An SU(N) antiferromagnet on a graph of six sites and ten bonds

Each site has one of N colours A, B, …, and Pᵢⱼ swaps two sites. Enclose the lowest eigenvalue E₀ of
  (a) H = 2P₁₂ + 3P₁₃ + P₂₃ + 3P₂₄ + 2P₂₅ + 2P₃₄ + P₃₅ + 3P₃₆ + 3P₄₅ + 2P₅₆, with N = 4
  (b) H = 3P₁₂ + 2P₁₃ + 2P₂₃ + P₂₄ + P₂₅ + P₃₄ + 2P₃₅ + 2P₃₆ + P₄₅ + 3P₅₆, with N = 3
  (c) H = 4P₁₂ + 2P₁₃ + 2P₂₃ + 4P₂₄ + 3P₂₅ + 3P₃₄ + 2P₃₅ + 2P₃₆ + 4P₄₅ + 4P₅₆, with N = 3

Bounds are rounded outwards (lower ones down, upper ones up). Percentages come from the rounded numbers as printed.

(a) Each swap is ±1, so E₀ ≥ −22. A group of sites is classified by Young diagrams of at most N rows, written by their row lengths. The sum of the swaps of a new site with the group equals the content of the new box, its column minus its row (Jucys and Murphy). Too few colours forbid the lowest contents. The swaps of two new sites with a group add up to their two contents minus their own swap, which must be 1 if their boxes share a row and −1 if they share a column. Split H into the left sides of
  P₁₂ + P₂₄ + P₂₅ + P₁₃ + P₃₄ + P₃₅ ≥ −4: adding 2 and 3 to {1, 4, 5} gives at least 1 − 3 − 1 from (1, 1, 1), −2 − 3 + 1 from (2, 1), −1 + 0 − 1 from (3)
  P₂₃ + P₃₄ + P₃₆ + P₂₅ + P₄₅ + P₅₆ ≥ −4: adding 3 and 5 to {2, 4, 6} gives at least 1 − 3 − 1 from (1, 1, 1), −2 − 3 + 1 from (2, 1), −1 + 0 − 1 from (3)
  P₁₂ + 2P₁₃ + 2P₂₄ + 2P₃₆ + 2P₄₅ + P₅₆ ≥ −10
The shared terms add up: 1 + 1 = 2 for P₁₂, P₅₆, P₂₅, P₃₄; 2 + 1 = 3 for P₁₃, P₂₄, P₃₆, P₄₅. So E₀ ≥ −18.

For an upper bound, take the antisymmetric states of colours ACD on sites 1, 3 and 6; ABC on sites 2, 4 and 5. A swap is −1 within a group, and between groups its mean is the chance that the two colours agree. So ⟨H⟩ = 2·(2/9) + 3·(−1) + 2/9 + 3·(−1) + 2·(−1) + 2·(2/9) + 2/9 + 3·(−1) + 3·(−1) + 2·(2/9) = −110/9 ≤ −12.2222.

Hence −18 ≤ E₀ ≤ −12.2222, a gap of 33% of the trial energy's depth below the spectrum's mean (at 11/2). Numerically (uncertified) E₀ ≈ −14.5322, so the lower bound has 60% of the slack.

(b) Each swap is ±1, so E₀ ≥ −18. Split H into the left sides of
  P₁₂ + P₁₃ + P₂₄ + P₃₄ ≥ −2: adding 1 and 4 to {2, 3} gives at least 1 − 2 − 1 from (1, 1), −1 + 0 − 1 from (2)
  P₂₃ + P₂₅ + P₃₆ + P₅₆ ≥ −2: adding 2 and 6 to {3, 5} gives at least 1 − 2 − 1 from (1, 1), −1 + 0 − 1 from (2)
  P₁₃ + P₂₃ + P₃₅ + P₃₆ ≥ −2: site 3's box has content at least 1 − N = −2
  P₃₅ + P₄₅ + P₅₆ ≥ −2: site 5's box has content at least −2
  2P₁₂ + P₅₆ ≥ −3
Here 2 + 1 = 3 for P₁₂; 1 + 1 + 1 = 3 for P₅₆; 1 + 1 = 2 for P₁₃, P₂₃, P₃₆, P₃₅. So E₀ ≥ −11.

For an upper bound, take the antisymmetric states of colours ABC on sites 1, 2 and 3; ABC on sites 4, 5 and 6. So ⟨H⟩ = 3·(−1) + 2·(−1) + 2·(−1) + 1/3 + 1/3 + 1/3 + 2·(1/3) + 2·(1/3) − 1 + 3·(−1) = −26/3 ≤ −8.6666.

Hence −11 ≤ E₀ ≤ −8.6666, a gap of 16% of the trial energy's depth below the spectrum's mean (at 6). Numerically E₀ ≈ −9.6528, so the lower bound has 58% of the slack.

(c) Each swap is ±1, so E₀ ≥ −30. Split H into the left sides of
  (3/2)(P₁₂ + P₁₃ + P₂₄ + P₃₄) ≥ −3: adding 1 and 4 to {2, 3} gives at least 1 − 2 − 1 from (1, 1), −1 + 0 − 1 from (2)
  P₁₂ + P₂₄ + P₂₅ ≥ −2: site 2's box has content at least −2
  (3/2)(P₁₂ + P₂₃ + P₂₄ + P₂₅) ≥ −3: site 2's box has content at least −2
  (3/2)(P₃₄ + P₃₆ + P₄₅ + P₅₆) ≥ −3: adding 3 and 5 to {4, 6} gives at least 1 − 2 − 1 from (1, 1), −1 + 0 − 1 from (2)
  (1/2)(P₁₃ + P₂₃ + P₃₆) ≥ −1: site 3's box has content at least −2
  (1/2)(P₂₅ + P₄₅ + P₅₆) ≥ −1: site 5's box has content at least −2
  2(P₃₅ + P₄₅ + P₅₆) ≥ −4: site 5's box has content at least −2
Here 3/2 + 1 + 3/2 = 4 for P₁₂, P₂₄; 3/2 + 1/2 = 2 for P₁₃, P₂₃, P₃₆; 3/2 + 3/2 = 3 for P₃₄; 1 + 3/2 + 1/2 = 3 for P₂₅; 3/2 + 1/2 + 2 = 4 for P₄₅, P₅₆. So E₀ ≥ −17.

For an upper bound, take the antisymmetric states of colours ABC on sites 1, 2 and 3; ABC on sites 4, 5 and 6. So ⟨H⟩ = 4·(−1) + 2·(−1) + 2·(−1) + 4·(1/3) + 3·(1/3) + 3·(1/3) + 2·(1/3) + 2·(1/3) + 4·(−1) + 4·(−1) = −34/3 ≤ −11.3333.

Hence −17 ≤ E₀ ≤ −11.3333, a gap of 27% of the trial energy's depth below the spectrum's mean (at 10). Numerically E₀ ≈ −14.0000, so the lower bound has 53% of the slack.